Ground-state bootstrap of a soft mode with three components

On the whole of ℝ³, with ħ = 1, H = ½(p_x² + p_y² + p_z²) + V and
  V = −3(x² + y² + z²) − 0.1(x² + y² + z²)² + (x²y² + x²z² + y²z²) + 0.25(x² + y² + z²)³ − 2(xy + yz + xz).
Bound the ground energy E₀ on both sides.

Bounds, including derived ones, are rounded outwards (lower ones down, upper ones up). Widths, growth factors and percentages come from the printed numbers.

Expanded, V = 0.25x⁶ + 0.75x⁴y² + 0.75x⁴z² + 0.75x²y⁴ + 1.5x²y²z² + 0.75x²z⁴ + 0.25y⁶ + 0.75y⁴z² + 0.75y²z⁴ + 0.25z⁶ − 0.1x⁴ + 0.8x²y² + 0.8x²z² − 0.1y⁴ + 0.8y²z² − 0.1z⁴ − 3x² − 2xy − 2xz − 3y² − 2yz − 3z². The ground state is invariant under (x, y, z) → (−x, −y, −z), (y, z) → (z, y) and (x, y) → (y, x). The partial derivatives of V are
  V_x = 1.5x⁵ + 3x³y² + 3x³z² + 1.5xy⁴ + 3xy²z² + 1.5xz⁴ − 0.4x³ + 1.6xy² + 1.6xz² − 6x − 2y − 2z
  V_y = 1.5x⁴y + 3x²y³ + 3x²yz² + 1.5y⁵ + 3y³z² + 1.5yz⁴ + 1.6x²y − 0.4y³ + 1.6yz² − 2x − 6y − 2z
  V_z = 1.5x⁴z + 3x²y²z + 3x²z³ + 1.5y⁴z + 3y²z³ + 1.5z⁵ + 1.6x²z + 1.6y²z − 0.4z³ − 2x − 2y − 6z
Stationarity, ⟨[H, O]⟩ = 0, gives
  O = xp_x: ⟨p_x²⟩ = 1.5⟨x⁶⟩ + 3⟨x⁴y²⟩ + 3⟨x⁴z²⟩ + 1.5⟨x²y⁴⟩ + 3⟨x²y²z²⟩ + 1.5⟨x²z⁴⟩ − 0.4⟨x⁴⟩ + 1.6⟨x²y²⟩ + 1.6⟨x²z²⟩ − 6⟨x²⟩ − 2⟨xy⟩ − 2⟨xz⟩
So E₀ = ⟨ε⟩, with ε = x⁶ + 3x⁴y² + 3x⁴z² + 3x²y⁴ + 6x²y²z² + 3x²z⁴ + y⁶ + 3y⁴z² + 3y²z⁴ + z⁶ − 0.3x⁴ + 2.4x²y² + 2.4x²z² − 0.3y⁴ + 2.4y²z² − 0.3z⁴ − 6x² − 4xy − 4xz − 6y² − 4yz − 6z².

Every state has ⟨O†O⟩ ≥ 0, and the ground state also has ⟨O†[H, O]⟩ ≥ 0, as O cannot lower its energy.

Give weight 1 to x, y and z and weight 3 to each momentum. Both conditions, for all O up to a total weight, and stationarity, for products of two such O, form a semidefinite program in the moments. Its least and greatest ⟨H⟩ bound E₀, and its duals are checked exactly. The width between the bounds is relative to the zero-point energy, E₀ − min V ≈ 4.57.

constraints | free moments | lower | upper | width | seconds
⟨V⟩ with position moments only | 13 | −7.2242 | none | — | 0.04
weight 3, without ⟨O†[H, O]⟩ ≥ 0 | 13 | −3.73 | none | — | 0.06
weight 3 (23 operators) | 17 | −3.73 | −0.36 | 0.74 | 0.1
weight 4 (47 operators) | 38 | −2.86 | −1.47 | 0.30 | 0.5
weight 5 (86 operators) | 67 | −2.707 | −2.27 | 0.096 | 2
weight 6 (150 operators) | 107 | −2.64970 | −2.568 | 0.018 | 10
weight 7 (249 operators) | 170 | −2.649273 | −2.630 | 0.0042 | 67

Trial states give E₀ ≤ −2.19 (Hartree product) and E₀ ≤ −2.649197 (24 oscillator states a variable). The bootstrap's upper bound passes the first at weight 5.

With constraints left out at weight 5, each bound's distance from the opposite end of the best interval, [−2.649273, −2.649197], grows by the factor in brackets:

restriction | lower | upper
momenta appear in no product | −2.87 (×3.8) | −0.63 (×5.3)
no O above weight 3 mixes variables | −3.12 (×8.1) | −0.47 (×5.7)
no O above weight 3 mixes three variables | −2.722 (×1.3) | −2.17 (×1.3)
⟨O†O⟩ only without momenta | −5.11 (×43) | −1.94 (×1.9)
⟨O†O⟩ only to weight 4 | −2.741 (×1.6) | −1.92 (×1.9)

The same constraints bound other means. The further columns are uncertified.

mean of | certified at weight 5 | a loose optimum at weight 3, without ⟨O†[H, O]⟩ ≥ 0 | Hartree product state
x² | [0.586, 0.680] | 0.7317 | 0.61
xy | [0.29, 0.45] | 0.48 | 0.43
x⁴ | [0.71, 0.88] | 0.9983 | 0.68
p_x² | [1.07, 1.50] | 1.21 | 1.48

The loose optimum has ⟨x⁴⟩/⟨x²⟩² = 1.86, while the true ratio is in [1.5, 2.6]. The variance of x is at least 0.586, so the dipole sum rule makes its polarizability at least 4 × 0.586² ≥ 1.373. A Gaussian with variances 0.16, 0.16 and 0.16, centred at (0.67, 0.67, 0.67), gives E₀ ≤ −2.006, above the best upper bound by 14% of the zero-point energy.